Temple and Schur bounds for Cu₃Mn as a cubane

Sites 1, 2, 4 are Cu²⁺ (s = 1/2); site 3 is Mn²⁺ (s = 5/2). H = Σ J Sᵢ·Sⱼ over 6 bonds (model values, cm⁻¹):
J = 60 on 1–4, 2–4
J = 50 on 1–2
J = 35 on 2–3
J = 30 on 1–3, 3–4
Bound E(S), the lowest energy of total spin S, and find the ground state's spin.

Bounds are rounded outwards (lower ones down, upper ones up), and the squared elements w and the terms of Schur's sum are rounded up. Errors and differences come from the printed numbers.

With S(…) summing spins, H is H₀ = 50 S₁·S₂ + 60 S(1,2)·S₄ + 30 S(1,2,4)·S₃ plus V = 5 S₂·S₃. If S(1,2) and S(1,2,4) have spins a and b, H₀ has Kambe's levels ε = −5 a(a+1) + 15 b(b+1) + 15 S(S+1) − 191.25. Also 5 S₂·S₃ ≥ −5×(1/2)×(5/2 + 1) = −8.75.

By Weyl, a sector's nth level is at least its nth ε − 8.75; ρ is this bound for n = 2. Its first Kambe state has ⟨H⟩ = η ≥ E, where each bond of V adds J × projection factors × the dot product of the groups it joins. V's squared elements w to other states follow from 6j symbols, and only nonzero ones are listed. Temple gives E ≥ η − Σw/(ρ − η) if η < ρ. The Schur complement gives E ≥ L if L < ρ and Σ w/(ε − 8.75 − L) ≤ η − L.

S = 2, 3 multiplets: (a, b) = (1, 1/2) at ε = −100, (0, 1/2) at −90, (1, 3/2) at −55.
  η = −100 + 5×(2/3)×(−7/4) = −635/6, between −105.834 and −105.833, and ρ = −98.75.
  To (0, 1/2) at −90: w = 5²×49/48 < 25.53
  To (1, 3/2) at −55: w = 5²×7/18 < 9.723
  Temple: E ≥ −105.834 − 35.253/7.083 ≥ −110.82, worse than Weyl's −108.75.
  Schur: L = −108.64 works, as 25.53/9.89 + 9.723/44.89 ≤ 2.582 + 0.217 = 2.799 ≤ 2.806.

S = 1, 1 multiplet: (a, b) = (1, 3/2) at ε = −115.
  η = −115 + 5×(1/3)×(−21/4) = −123.75, which is E.

Diagonalization certifies −107.3566 ≤ E(2) ≤ −107.3565. Errors from that upper end, relative to η − E ≈ −105.833 + 107.3565 = 1.5235, with Schur and Ritz keeping the lowest Kambe states exactly:
  Weyl: ≥ −108.75 (91%)
  Temple: ≥ −110.82 (227%)
  1 state: ≥ −108.64 (84%), ≤ −105.833 (100%)
  2 states: ≥ −107.3605 (0.26%), ≤ −107.307 (3.2%)
Second-order perturbation theory, −105.833 − 25.53/10 − 9.723/45 ≈ −108.60, is too low by 82% of η − E.

For other spins Weyl gives E(3) ≥ −18.75 from (1, 1/2), E(4) ≥ 146.25 from (1, 3/2). So S = 1 is lowest, by between −107.3566 + 123.75 = 16.3934 and −107.3565 + 123.75 = 16.3935 cm⁻¹.